Ising model on the pyrochlore lattice, with J₁, W and h

The infinite pyrochlore lattice has sites (0,0,0), (1,1,0), (1,0,1), (0,1,1), repeated with periods (2,2,0), (2,0,2) and (0,2,2), with metric R² = x² + y² + z². Each site has a spin σ = ±1, and H = Σ J σᵢσⱼ + Σ W σᵢσⱼσₖ − Σ h σᵢ, counting each pair once, with couplings labelled by symmetry class. W acts on every image of the triangle (−1,−1,0), (0,0,0), (1,0,1) (6 per site).

class | R² | example | pairs per site
1 | 2 | (0,0,0) to (1,1,0) | 3

Bound the ground-state energy per site, E₀, for (J₁, W, h) = (8, −1, 21) and (4, 1, 7).

With spatial averages M = ⟨σ⟩, C = ⟨σᵢσⱼ⟩ and T = ⟨σᵢσⱼσₖ⟩, the energy per site is E = 3J₁C₁ + 6WT − hM. An inequality that holds in every state of a small cluster can be averaged over all the cluster's symmetry images. That makes it a linear constraint on these moments in any configuration, periodic or not. Below, a, b, c, … are the values on a cluster's sites, in order, and brackets give the classes of their pairs. Each step adds a constraint that the last optimum violates, and minimizes E again. The steps were picked from a wider search, with the final certificate known.

For (8, −1, 21), E = −21M + 24C₁ − 6T. Term by term, E ≥ −51 at the moments (M, C₁, T) = (1, −1, 1).
On the pair a (0,0,0), b (1,1,0) [in class 1], L₁ = ⟨(1−a)(1−b)⟩ = 1 − 2M + C₁ ≥ 0. It was −2 at the last optimum; now linear programming gives E ≥ −30 at (0, −1, 1).
On the equilateral triangle a (0,0,0), b (1,1,0), c (1,0,1) [all pairs in class 1], ⟨(a+b+c)²⟩ = 3 + 6C₁ ≥ 1, as the sum is odd, so L₂ = 1 + 3C₁ ≥ 0. It was −2; now E ≥ −21 at (1/3, −1/3, 1).
On (−1,−1,0), (0,0,0), (1,0,1), add these lines, whose means follow the arrows:
  −(a + c) → −2M
  ab + bc → 2C₁
  −2abc → −2T
Over 2³ states the least sum is −2, so L₃ = 1 − M + C₁ − T ≥ 0. It was −2/3; now E ≥ −17 at (1/3, −1/3, 1/3).
On the regular tetrahedron a (0,0,0), b (1,1,0), c (1,0,1), d (0,1,1) [all pairs in class 1], ⟨(a+b+c+d−1)²⟩ = 5 − 8M + 12C₁ ≥ 1, so L₄ = 1 − 2M + 3C₁ ≥ 0. It was −2/3; now E ≥ −27/2 at (1/2, 0, 1/2).
On the tetrahedron a (−1,−1,0), b (0,0,0), c (1,0,1), d (0,1,1), add:
  −(a + b + c + d) → −4M
  ab + bc + bd + cd → 4C₁
  −(abc + abd) → −2T
Over 2⁴ states the least sum is −2, so L₅ = 1 − 2M + 2C₁ − T ≥ 0. It was −1/2; now E ≥ −21/2 at (1/2, 0, 0).
The certificate is E + 21/2 = (3/4)L₁ + (15/4)L₄ + 6L₅, in which no term is negative. From above, a search of periodic cells suggests σ = −1 only at (0,0,0), (3,2,1), (1,3,2), (2,1,3), with periods (4,0,0), (0,4,0), (0,0,4) (16-site cell). Per cell 24 of 48 pairs are antiparallel, which matches the optimum, so E₀ = −21/2.
Relative to the ordering energy (a uniformly random configuration’s energy minus this one’s), 21/2, the gap went 386%, 186%, 100%, 62%, 29%, 0, and dropping one constraint reopens it to 4.8% (L₁), 24% (L₄) or 29% (L₅). As T = (1/2)L₁ + (1/2)L₄ − L₅, any configuration within ε of E₀ has −(1/6)ε ≤ T ≤ (2/3)ε.

For (4, 1, 7), E = −7M + 12C₁ + 6T. With L₁ to L₅, E ≥ −10 at (0, −1/3, −1).
On the sites of L₃, add:
  a + c → 2M
  ab + bc → 2C₁
  2abc → 2T
Over 2³ states the least sum is −2, so L₆ = 1 + M + C₁ + T ≥ 0. It was −1/3; now E ≥ −49/5 at (1/5, −1/5, −1).
On the sites of L₅, add:
  cd → C₁
  abc + abd → 2T
Over 2⁴ states the least sum is −1, so L₇ = 1 + C₁ + 2T ≥ 0. It was −6/5; now E ≥ −13/2 at (1/2, 0, −1/2).
The certificate is E + 13/2 = (3/4)L₁ + (11/4)L₄ + 3L₇. Take σ = −1 only where x + y − z ≡ 2 mod 4 (4-site cell). Per cell 6 of 12 pairs are antiparallel, which matches the optimum, so E₀ = −13/2.
Relative to the ordering energy, 13/2, the gap went 54%, 51%, 0, and dropping one constraint reopens it to 7.7% (L₁), 28% (L₄) or 51% (L₇). For general couplings the multipliers are (6W + 3h − 6J₁)/4 on L₁, (6J₁ − 6W − h)/4 on L₄ and 3W on L₇. Varying h alone, the proof holds for 6 ≤ h ≤ 18.

The searches whose results were kept took 1 s.